Rydberg blockade on a 21-site patch of the Lieb lattice, at detuning Δ = 2

21 atoms sit on a square grid of spacing 1 (dots are empty):
  .  .  .  1  2  3  .
  .  .  .  .  4  .  .
  .  .  .  5  6  7  .
  8  .  9  . 10  .  .
 11 12 13 14 15 16 17
 18  . 19  . 20  .  .
  .  .  .  . 21  .  .
A radius of 1.6 blockades 37 pairs. No such pair may be doubly excited. In units of half the Rabi frequency, H = −Σ σˣᵢ − Δk on the allowed configurations, where k counts excited atoms and Δ = 2. Bound the lowest energy E₀.

Bounds, including those on Hψ/ψ, ⟨k⟩ and the cliques' levels, are rounded outwards (lower ones down, upper ones up). Widths come from the printed bounds.

Keeping the blockade only inside the cliques {1,2,4}, {3}, {5,9}, {6,7,10}, {8}, {11,12,18}, {13,14,19}, {15,16,20}, {17}, {21} enlarges the space, which can only lower the energy. Each clique is then a superatom whose drive grows as √size, with lowest level −(2 + √(4 + 4×3))/2 = −3, −(2 + √(4 + 4×2))/2 > −2.733 and −(2 + √(4 + 4×1))/2 > −2.415, so E₀ ≥ −5×3 − 2.733 − 4×2.415 = −27.393.

Off-diagonal elements are ≤ 0, so E₀ ≥ min Hψ/ψ for any ψ > 0 (Barta). The N(k) configurations with k excitations leave at most F(k) atoms free to be excited. Take ψ = 1.25ᵏ. Then Hψ/ψ (last column) is lowest for an excited set that leaves the most free:
k | N | such a set | its free atoms | F | −k/1.25 − 2k − 1.25F ≥
0 | 1 | {} | {1…21} | 21 | −26.25
1 | 21 | {17} | {1…15,18,19,20,21} | 19 | −26.55
2 | 173 | {1,3} | {5…21} | 17 | −26.85
3 | 729 | {1,3,17} | {5…15,18,19,20,21} | 15 | −27.15
4 | 1735 | {1,3,8,18} | {5,6,7,9,10,13…17,19,20,21} | 13 | −27.45
5 | 2461 | {1,3,8,17,18} | {5,6,7,9,10,13,14,15,19,20,21} | 11 | −27.75
6 | 2131 | {1,3,8,17,18,21} | {5,6,7,9,10,13,14,15,19} | 9 | −28.05
7 | 1123 | {1,3,5,7,8,17,18} | {13,14,15,19,20,21} | 6 | −27.1
8 | 348 | {1,3,5,7,8,17,18,21} | {13,14,15,19} | 4 | −27.4
9 | 58 | {1,3,5,7,8,15,17,18,21} | {13,19} | 2 | −27.7
10 | 4 | {1,3,5,7,8,13,15,17,18,21} | {} | 0 | −28
So this ψ gives E₀ ≥ −28.05. From above, ψ = 2.7ᵏ weights the rows by N×7.29ᵏ, mostly k = 6 (3.4%), k = 7 (13.0%), k = 8 (29.4%), k = 9 (35.7%) and k = 10 (17.9%). The unrounded weights give ⟨k⟩ ≥ 8.499, so E₀ ≤ −(2 + 2/2.7)⟨k⟩ ≤ −23.29.

Now let ψ be any function of k. Barta gives E₀ ≥ −27.54 if every ratio r(k) = ψ(k+1)/ψ(k) has F(k)r(k) ≤ 27.54 − 2k − k/r(k−1). Rounding each down:
  r(0) = 27.54/21 → 1.311
  r(1) = (27.54 − 2 − 1/1.311)/19 → 1.304
  r(2) = (27.54 − 4 − 2/1.304)/17 → 1.294
  r(3) = (27.54 − 6 − 3/1.294)/15 → 1.281
  r(4) = (27.54 − 8 − 4/1.281)/13 → 1.262
  r(5) = (27.54 − 10 − 5/1.262)/11 → 1.234
  r(6) = (27.54 − 12 − 6/1.234)/9 → 1.186
  r(7) = (27.54 − 14 − 7/1.186)/6 → 1.272
  r(8) = (27.54 − 16 − 8/1.272)/4 → 1.312
  r(9) = (27.54 − 18 − 9/1.312)/2 → 1.34
and finally 27.54 − 20 − 10/1.34 ≈ 0.077 ≥ 0. This is a tridiagonal eigenproblem with squared off-diagonals (k+1)F(k) = 21, 38, 51, 60, 65, 66, 63, 48, 36, 20. Rayleigh's upper bound replaces F(k) by its mean (k+1)N(k+1)/N(k), giving 21, 2²×173/21 ≈ 33.0, 3²×729/173 ≈ 37.9, 4²×1735/729 ≈ 38.1, 5²×2461/1735 ≈ 35.5, 6²×2131/2461 ≈ 31.2, 7²×1123/2131 ≈ 25.8, 8²×348/1123 ≈ 19.8, 9²×58/348 ≈ 13.5, 10²×4/58 ≈ 6.90.

Or each excited atom brings its own factor:
atoms | neighbours | factor | true occupation ≈
17, 21 | 17: {16} | 1.98 | 0.84
1, 3, 8, 18 | 1: {2,4} | 2.13 | 0.85
2, 11 | 2: {1,3,4} | 0.34 | 0.003
7, 19 | 7: {4,6,10} | 1.37 | 0.68
5, 9 | 5: {4,6,9,10} | 1.37 | 0.39
6, 13 | 6: {4,5,7,10} | 1.27 | 0.13
15 | 15: {10,14,16,20} | 1.79 | 0.83
16, 20 | 16: {10,15,17,20} | 0.53 | 0.004
4, 12 | 4: {1,2,3,5,6,7} | 0.34 | 0.0001
10, 14 | 10: {5,6,7,14,15,16} | 0.51 | 0.002
Of the 8784 configurations, none is worse than the first of these three:
  {2,11} excited, {5,6,7,9,10,13…17,19,20,21} free: −4 − 2/0.34 − 4×1.37 − 2×1.27 − 2×0.51 − 1.79 − 2×0.53 − 2×1.98 ≥ −25.733
  {2} excited, {5…21} free: −2 − 1/0.34 − 4×1.37 − 2×1.27 − 2×2.13 − 2×0.51 − 2×0.34 − 1.79 − 2×0.53 − 2×1.98 ≥ −25.732
  {1,3,11} excited, {5,6,7,9,10,13…17,19,20,21} free: −6 − 2/2.13 − 1/0.34 − 4×1.37 − 2×1.27 − 2×0.51 − 1.79 − 2×0.53 − 2×1.98 ≥ −25.731
So E₀ ≥ −25.733, against −28.05 with one factor.

Barta's and Rayleigh's bounds, each optimized separately, with parameters counted after symmetry and widths relative to the 4.7484 that driving provably gains below −20:
  ψ(k), from the two tridiagonal eigenvalues (10 parameters): [−27.5311, −23.3264], 89%
  a factor per excited atom (10 parameters, 0.1 s): [−25.7011, −24.6987], 21%
  × a function of k (19 parameters, 0.2 s): [−25.4514, −24.6998], 16%
  × a factor per free atom (27 parameters, 1 s): [−24.8663, −24.7418], 2.6%
  × pair factors at distance 2 in the blockade graph (47 parameters, 3 s): [−24.8465, −24.7421], 2.2%
  eigenvector (all 8784 configurations): [−24.7485, −24.7484]

Elsewhere ψ(k) gives [−4.72, −4.30] at Δ = −4, [−14.72, −11.10] at Δ = 0 and [−201.00, −200.34] at Δ = 20. For large Δ the ends approach −10Δ − 20/Δ and −10Δ − 6.90/Δ.